Energy bounds for the spin-1 XXZ chain with period-doubling bonds

An infinite chain has spins Sₙ of length 1 (ħ = 1). A bond of type A adds −(SˣₙSˣₙ₊₁ + SʸₙSʸₙ₊₁) − 0.5 SᶻₙSᶻₙ₊₁ to H, and one of type B adds SˣₙSˣₙ₊₁ + SʸₙSʸₙ₊₁ + 0.5 SᶻₙSᶻₙ₊₁. The letters are those of the infinite word that A → AB, B → AA generates. Bound the ground-state energy per site, e.

Bounds are rounded outwards (lower ones down, upper ones up). Gaps come from the printed bounds.

The word begins ABAAABABABAAABAAABAAABAB. The letter counts transform by [[1, 2], [1, 0]], with leading eigenvalue 2, so A and B have frequencies 2/3 and 1/3. Counting longer words in the substituted ones gives theirs likewise. Share each term equally among the windows of three spins that hold it. H is the sum of the windows' operators, so e is at least the mean of their lowest levels.

bonds | frequency | operator | lowest level
AA | 1/3 | −0.5 (Sˣ₁Sˣ₂ + Sʸ₁Sʸ₂) − 0.25 Sᶻ₁Sᶻ₂ − 0.5 (Sˣ₂Sˣ₃ + Sʸ₂Sʸ₃) − 0.25 Sᶻ₂Sᶻ₃ | (1 − √97)/8 ≈ −1.1061
AB | 1/3 | −0.5 (Sˣ₁Sˣ₂ + Sʸ₁Sʸ₂) − 0.25 Sᶻ₁Sᶻ₂ + 0.5 (Sˣ₂Sˣ₃ + Sʸ₂Sʸ₃) + 0.25 Sᶻ₂Sᶻ₃ | −1.25
BA | 1/3 | 0.5 (Sˣ₁Sˣ₂ + Sʸ₁Sʸ₂) + 0.25 Sᶻ₁Sᶻ₂ − 0.5 (Sˣ₂Sˣ₃ + Sʸ₂Sʸ₃) − 0.25 Sᶻ₂Sᶻ₃ | −1.25

So e ≥ −1.2021.

On four spins equal shares give −1.1724. Shares may depend on the word, if they still add up along the chain. These optimized and rounded ones do better:

bonds | frequency | operator | lowest level
AAA | 1/6 | −0.1 (Sˣ₁Sˣ₂ + Sʸ₁Sʸ₂) − 0.8 (Sˣ₂Sˣ₃ + Sʸ₂Sʸ₃) − 0.5 Sᶻ₂Sᶻ₃ − 0.1 (Sˣ₃Sˣ₄ + Sʸ₃Sʸ₄) | −1.0813
AAB | 1/6 | −0.1 (Sˣ₁Sˣ₂ + Sʸ₁Sʸ₂) − 0.7 (Sˣ₂Sˣ₃ + Sʸ₂Sʸ₃) − 0.4 Sᶻ₂Sᶻ₃ + 0.3 (Sˣ₃Sˣ₄ + Sʸ₃Sʸ₄) + 0.2 Sᶻ₃Sᶻ₄ | −1.2654
ABA | 1/3 | −0.2 (Sˣ₁Sˣ₂ + Sʸ₁Sʸ₂) − 0.1 Sᶻ₁Sᶻ₂ + 0.4 (Sˣ₂Sˣ₃ + Sʸ₂Sʸ₃) + 0.1 Sᶻ₂Sᶻ₃ − 0.2 (Sˣ₃Sˣ₄ + Sʸ₃Sʸ₄) − 0.1 Sᶻ₃Sᶻ₄ | −0.9339
BAA | 1/6 | 0.3 (Sˣ₁Sˣ₂ + Sʸ₁Sʸ₂) + 0.2 Sᶻ₁Sᶻ₂ − 0.7 (Sˣ₂Sˣ₃ + Sʸ₂Sʸ₃) − 0.4 Sᶻ₂Sᶻ₃ − 0.1 (Sˣ₃Sˣ₄ + Sʸ₃Sʸ₄) | −1.2654
BAB | 1/6 | 0.3 (Sˣ₁Sˣ₂ + Sʸ₁Sʸ₂) + 0.2 Sᶻ₁Sᶻ₂ − 0.6 (Sˣ₂Sˣ₃ + Sʸ₂Sʸ₃) − 0.3 Sᶻ₂Sᶻ₃ + 0.3 (Sˣ₃Sˣ₄ + Sʸ₃Sʸ₄) + 0.2 Sᶻ₃Sᶻ₄ | −1.4724

So e ≥ −1.1588.

From above, cut the chain into blocks in symmetrized ground states, so that cut bonds average to zero. For example, open blocks have ground energies −1.186 for A, −1.686 for B, −3.250 for AAA, −3.541 for AAB, −3.442 for ABA and −3.888 for BAB. Optimized cuts give e ≤ −0.759 for blocks of up to 2 spins, −0.913 for 4, −0.974 for 6, −1.009 for 8 and −1.025 for 10. With up to six, the main blocks are BAAAB (33% of the spins), BABAB (17%) and AABAA (17%). After 10 substitutions A and B become blocks of 1024 and 1024 spins that tile the chain with the frequencies of A and B. On them, matrix-product states of bond dimension 16 have energies of at most −1130.15 and −1130.15, so the mean energy over the mean length gives e ≤ −1.103.

In the optimized lower bounds below, each window may pass to the next any operator on their common spins, which can beat the shares printed above. A gap is the distance to −1.103, as a fraction of |e| ≈ 1.103.

spins | words | equal shares | gap | optimized | gap | time
3 | 3 | −1.2021 | 9.0% | −1.189 | 7.8% | 0.2 s
4 | 5 | −1.1724 | 6.3% | −1.155 | 4.7% | 0.9 s
5 | 6 | −1.153 | 4.5% | −1.131 | 2.5% | 9 s

Hence −1.131 ≤ e ≤ −1.103. The lower bound comes from the optimized windows of five spins in this table, by a separate certificate that is not printed.